A one-dimensional complex A₂B with contact forces

The real line holds two bosons A of mass 3 and charge −1 and one particle B of mass 5 and charge 1. H = Σpᵢ²/2mᵢ + Σgᵢⱼδ(xᵢ − xⱼ) over three pairs (ħ = 1), with the charges' products g(AA) = 1 and g(AB) = −1. Is A₂B stable, and where is the bottom E of its spectrum?

Decimal bounds, including those on the margin of stability, are rounded outwards (lower ones down, upper ones up). Percentages come from the printed bounds.

A pair of reduced mass μ has the cusp exp(−κ|x|), with κ = −μg: κ(AA) = −1 × 3/2 = −3/2 and κ(AB) = 1 × 15/8 = 15/8. So AB is bound at −½ × 15/8 × 1 = −15/16.

Hall–Post: the internal kinetic energy is the sum of the pairs' relative ones with weights (mᵢ + mⱼ)/11, and each weight divides that pair's energy. Dropping the AA repulsion leaves E ≥ −2 × (15/16)/(8/11) = −165/64 ≥ −2.5782.

Barta: E is at least the least Hψ/ψ of any positive ψ. The product ψ of the three cusps cancels every δ, and decays in each gap at the rate a = Σκ of the pairs spanning it. With vᵢ = −∂ᵢ ln ψ/mᵢ, the two orderings up to reflection have
ordering | a | v | Hψ/ψ = −Σ½mv² | probability
AAB | 3/8, 15/4 | −1/8, −9/8, 3/4 | −3/128 − 243/128 − 45/32 = −213/64 | 1/6
ABA | 3/8, 3/8 | −1/8, 0, 1/8 | −3/128 − 3/128 = −3/64 | 5/6
The least value, in AAB, proves E ≥ −213/64 ≥ −3.3282. The probabilities go as 1/Πa, halved for ABA with no separate mirror image, and averaging gives E ≤ −19/32 ≤ −0.5937.

The v need not be a gradient. Squaring ∂ᵢ + mᵢvᵢ proves E ≥ −max Σ½mv² whenever the separation speeds of two neighbours, before and after their exchange, add up to at least −2g: −2 for AA and 2 for AB. The optimum rounds to this, with v reversed and negated in mirror images.
ordering | v | Σ½mv²
AAB | 0, −0.8, 0.48 | 1.536
ABA | −0.72, 0, 0.72 | 1.5552
In AAB, for instance, AA has 2 × (−0.8) = −1.6 and AB has 1.28 + 0.72 = 2 with ABA. Hence E ≥ −1.5552.

For an upper bound, let the rate in a gap depend freely on the two groups that it separates: a = 1.2 for A–AB and 3.2 for B–A₂.
ordering | probability | v | Σ½mv² | contacts Σga
AAB | 0.4286 | −0.4, −2/3, 0.64 | 1.931 | 1.2 − 3.2 = −2
ABA | 0.5714 | −0.4, 0, 0.4 | 0.4800 | −1.2 − 1.2 = −2.4
The unrounded entries give E ≤ −1.1268, and sums of 3, 8 and 24 such functions, with identical particles told apart and then symmetrized, give −1.2102, −1.2280 and −1.2315 (0.72 s).

Against E ≤ −1.2315, relative gaps are 109% for Hall–Post, 170% for Barta and 25% for the unrounded v, whose bound is −1.5429 (7 ms). Dropping the AA repulsion lowers that to −1.947. Uncertified, the optimum's multipliers (and the trial state) give probability 0.359 (0.507) to ABA and 0.641 (0.493) to AAB, while ⟨δ⟩ is under 0.01 (0.38) for AA and 1.54 (1.42) for AB.

Thresholds are −15/16 for A + AB and 0 for B + A₂. So A₂B is stable, by at least 0.2940 and at most 0.6054, against A + AB.